Young-diagram inequalities for the SU(3) three-leg ladder

For each n ∈ ℤ, the sites aₙ, bₙ and cₙ have three states (colours), P swaps two sites, and

H = Σₙ [4 [P(aₙ, aₙ₊₁) + P(bₙ, bₙ₊₁) + P(cₙ, cₙ₊₁)] + 3 [P(aₙ, bₙ) + P(bₙ, cₙ)]].

Bound the ground-state energy per cell, e, in exact rationals.

Bounds are rounded outwards (lower ones down, upper ones up), but values after ≈ are rounded to the nearest. The gap and percentages come from the printed bounds.

Averaged over n, let x = ⟨P(aₙ, aₙ₊₁) + P(cₙ, cₙ₊₁)⟩/2, y = ⟨P(bₙ, bₙ₊₁)⟩ and z = ⟨P(aₙ, bₙ) + P(bₙ, cₙ)⟩/2, so that e = 8x + 4y + 6z. A block here is two groups of sites, with one coupling inside each and one between them. The sum P(A) of all swaps in a group equals Σ(column − row) over the boxes of its Young diagram, which has at most three rows and is written by row lengths. The swaps across are P(A; B) = P(A ∪ B) − P(A) − P(B), and α⊗β → γ gives the diagrams of A, B and A ∪ B. A block's lowest level, averaged over its images under the lattice's symmetries, is a linear inequality on the means, and a linear program combines these.

Single bonds give x ≥ −1, y ≥ −1 and z ≥ −1, so e ≥ −8 − 4 − 6 = −18. Such blocks of three gain nothing in x, y and z alone.

Blocks of four sites:
- P(a₁, b₂; b₁, a₂) is least for [11]⊗[2] → [211], at −2 + 1 − 1 = −2, tied with [2]⊗[11] → [211] and [2]⊗[2] → [22], so x + y + 2z ≥ −2 (the last optimum had −4).
Then e = 5x + 3(x + y + 2z) + y ≥ −5 − 6 − 1 = −12. An optimal point is x = −1, y = −1, z = 0. Such blocks of five or six gain nothing in x, y and z alone.

All two-group blocks of up to six among seven consecutive sites (ordered a₁, b₁, c₁, a₂, …), with 10 unknowns, stay at −12.

From above, take products of antisymmetrized blocks. A swap is −1 inside one, and between blocks its mean is the chance of equal colours. Periods of 1, 2, 3 and 4 cells were searched.
- Single sites, repeated every two cells: give colour 1 to a₁, c₁, b₂ and colour 2 to b₁, a₂, c₂. Then x = 0, y = 0 and z = 0, so e ≤ 0.
- Pairs, repeated every three cells: antisymmetrize a₂a₃ in colours {1, 2}, b₂b₃ in colours {2, 3} and c₂c₃ in colours {1, 2}; give colour 1 to b₁ and colour 3 to a₁, c₁. Then x = (4×0 − 2×1)/6 = −1/3, y = (2×0 − 1)/3 = −1/3 and z = (2×0 + 4×1/4)/6 = 1/6, so e ≤ −3.
- Up to three sites, repeated every three cells: antisymmetrize a₁a₂a₃ in a singlet, b₁b₂b₃ in a singlet and c₁c₂c₃ in a singlet. Then x = (−4×1 + 2×1/3)/6 = −5/9, y = (−2×1 + 1/3)/3 = −5/9 and z = 1/3, so e ≤ −14/3 ≈ −4.6667.

Numerically, weighted clusters of 9 sites certify e ≥ −10.941 (1 s for the best cluster tried), and a matrix-product state of bond dimension 32 certifies e ≤ −7.180 (6 s). The gap between the rational bounds −12 and −14/3 is 7.33, about 56% of the best upper bound's depth below the infinite-temperature energy of 6.

The matrix-product state has x = −0.582, y = −0.515 and z = −0.077 (uncertified).

With coupling J on the z bonds, e = 8x + 4y + 2Jz. Other blocks then matter too:
- P(a₁, b₂, a₃; a₂) is least for [21]⊗[1] → [211], at −2 − 0 = −2, so 2x + z ≥ −2.

J | optimal x, y, z | e ≥
0 to 5 | −1, −1, 0 | −12
5 to 16 | −1/2, 1/2, −1 | −2 − 2J